Bounds on ground-state correlations in the Hubbard model on the hyperhoneycomb lattice at n = 1

Spin-½ electrons move on an infinite three-dimensional lattice with sites A, B, C and D in each cell. Each cell's bonds, with the far end's cell offset in brackets, are of two types:
  α (zigzag chains): A–B, C–D, B–A(1,0,0), D–C(0,1,0)
  β (between chains): B–C, D–A(0,0,1)
Each site has three bonds.

  H = −Σ_bonds t T_ij + Σ_sites (U/2) q_i²,

with T_ij = Σ_σ (c†_iσ c_jσ + h.c.) and q_i = n_i − 1. Here t = 1 and U = 5. There is n = 1 electron per site, and e is the ground-state energy per site. What can be proved about ⟨q(A000)²⟩ and ⟨T(B000,C000)⟩ and about other local means, in any ground state averaged over the translations and point symmetries of H? Sites are named by position, so B100 is site B of cell (1,0,0).

Bounds and proved ranges are rounded outwards (lower ends down, upper ends up). Percentages and ratios come from the printed numbers.

Averaging also over spin rotations and the particle–hole symmetry changes none of the means bounded here. The state's expectation values (moments) have the given density, and obey four more kinds of constraint. Minimizing and maximizing a mean over all symmetric moments that do so is a semidefinite program, whose dual certifies the range.

Positivity: ⟨O†O⟩ ≥ 0 for every O on one bond, and for all linear combinations of the following. Operators are taken from windows: those of radius 0 to 3, counted in bonds, around the sites B000 C000 hold 2, 6, 14 and 30 sites. The largest supplies c_i; b_i. That of radius 2 supplies S_i; {n_i, n_i²}; c_i c_i; c†_i c_j; c_i c_j; q_i c_j; S_i c_j; c†_i c_j c_j; S_i S_j. Here a pair i, j is a bond; b_iσ = (2n_i,−σ − 1)c_iσ; S is the spin. Adjoints and all spin components are included. These involve 733 moments and give e ≥ −0.734.

Energy: a ground state lies below every trial state. Uncorrelated sites, filled at random so as to minimize just the on-site terms, have energy 0. A Hartree–Fock state (local spins up to 0.39, hardly any net spin) gives e ≤ −0.554. Separate rods holding 5/6 of the bonds, in matrix-product states of bond dimension 120, give e ≤ −0.533. So the moments' energy is held below −0.554.

Stationarity: ⟨[H, O]⟩ = 0 for every number-conserving O. A search among O of low degree gave 22 independent equations with no new moments, raising the bound to −0.730. Examples follow. We write P_ij = c†_i↑ c†_i↓ c_j↓ c_j↑ + h.c., X_ij = Σ_σ (c†_iσ c_jσ + h.c.)(n_i,−σ − ½), Y_ij = Σ_σ (c†_iσ c_jσ + h.c.)(n_i,−σ − n_j,−σ)², S_ij = ½ c†_i σ c_j + h.c. (σ being the Pauli matrices) and R_kij = c†_k↑ c†_k↓ (c_i↓ c_j↑ + c_j↓ c_i↑) + h.c.
O = Σ_σ (n_i,−σ − ½) c†_iσ c_jσ − h.c., with i = B000, j = A000, gives after merging equivalent terms
  −1 + 2⟨q(A000)²⟩ − ⟨q(A000) q(B000)⟩ + 4⟨S(A000)·S(B000)⟩ + 2⟨P(A000,B000)⟩ + 2.5⟨Y(A000,B000)⟩ + ⟨X(A000,C000)⟩ + ⟨X(A000,A100)⟩ − 0.5⟨q(B000) T(A000,C000)⟩ + 2⟨S(B000)·S(A000,C000)⟩ + ⟨R(B000,A000,C000)⟩ − 0.5⟨q(B000) T(A000,A100)⟩ + 2⟨S(B000)·S(A000,A100)⟩ + ⟨R(B000,A000,A100)⟩ = 0.
Without stationarity, the moments found at the lowest and highest ⟨q(A000)²⟩ make it −1.45 and 1.26.
O = Σ_σ (n_i,−σ − ½) c†_iσ c_jσ − h.c., with i = C000, j = B000, gives after merging equivalent terms
  −1 + 2⟨q(A000)²⟩ + 2⟨X(C000,A000)⟩ − ⟨q(B000) q(C000)⟩ + 4⟨S(B000)·S(C000)⟩ + 2⟨P(B000,C000)⟩ + 2.5⟨Y(B000,C000)⟩ − ⟨q(C000) T(B000,D000)⟩ + 4⟨S(C000)·S(B000,D000)⟩ + 2⟨R(C000,B000,D000)⟩ = 0.
Without stationarity, the moments found at the lowest and highest ⟨q(A000)²⟩ make it −1.44 and 1.26.

Stability: the state is a ground state of H − μN for some chemical potential μ, so ⟨O†[H − μN, O]⟩ ≥ 0. This is imposed for linear combinations of one-site operators from the window of radius 2. Particle–hole symmetry allows μ = 0, so they may add or remove particles. For Hermitian O it is the sum rule ⟨[O, [H, O]]⟩ ≥ 0:
  O = q(A001) gives 2⟨T(A001,B001)⟩ + ⟨T(D000,A001)⟩ ≥ 0.

The table has the proved ranges as constraints are added, and then as some are weakened again.
constraints | ⟨q(A000)²⟩ | ⟨T(B000,C000)⟩ | seconds
single bonds and energy | 0.009 to 0.778 | −1.109 to 2.000 | <0.1
positivity and energy | 0.059 to 0.396 | 0.046 to 1.552 | 4
+ stationarity | 0.119 to 0.362 | 0.105 to 1.337 | 4
+ stability | 0.119 to 0.362 | 0.105 to 1.337 | 5
no energy ceiling | 0.000 to 0.377 | −0.174 to 1.360 | 5
no energy ceiling and no stability | 0.000 to 1.000 | −1.401 to 1.401 | 4
For ⟨q(A000)²⟩, stationarity narrows the range by 28%. With no ceiling it is 1.6 times as wide, and there stability cuts 62% of the range. For ⟨T(B000,C000)⟩, stationarity narrows the range by 18%. With no ceiling it is 1.2 times as wide, and there stability cuts 45% of the range.

With all constraints, the proved ranges are these, beside uncertified values.
mean | bonds apart | proved range | best trial state
⟨q(A000)²⟩ | 0 | 0.119 to 0.362 | 0.190
⟨T(B000,C000)⟩ | 1 | 0.105 to 1.337 | 0.685
⟨T(A000,B000)⟩ | 1 | 0.335 to 1.092 | 0.686
⟨S(B000)·S(C000)⟩ | 1 | −0.600 to 0.169 | −0.199
⟨S(A000)·S(B000)⟩ | 1 | −0.410 to 0.068 | −0.199
⟨S(A000)·S(A100)⟩ | 2 | −0.496 to 0.250 | 0.156
⟨S(A000)·S(C000)⟩ | 2 | −0.431 to 0.250 | 0.156
⟨q(B000) q(C000)⟩ | 1 | −0.162 to 0.071 | −0.059
⟨q(A000) q(B000)⟩ | 1 | −0.149 to 0.034 | −0.059
⟨q(A000) q(C000)⟩ | 2 | −0.117 to 0.108 | −0.002
⟨q(A000) q(A100)⟩ | 2 | −0.146 to 0.143 | −0.002
⟨P(A000,B000)⟩ | 1 | −0.023 to 0.129 | 0.059
⟨P(B000,C000)⟩ | 1 | −0.056 to 0.148 | 0.059

The sign of the spin correlation is left open for ⟨S(B000)·S(C000)⟩, ⟨S(A000)·S(B000)⟩, ⟨S(A000)·S(A100)⟩ and ⟨S(A000)·S(C000)⟩. The energy itself is known to 32% of the 0.554 gained over the uncorrelated sites: −0.730 ≤ e ≤ −0.554.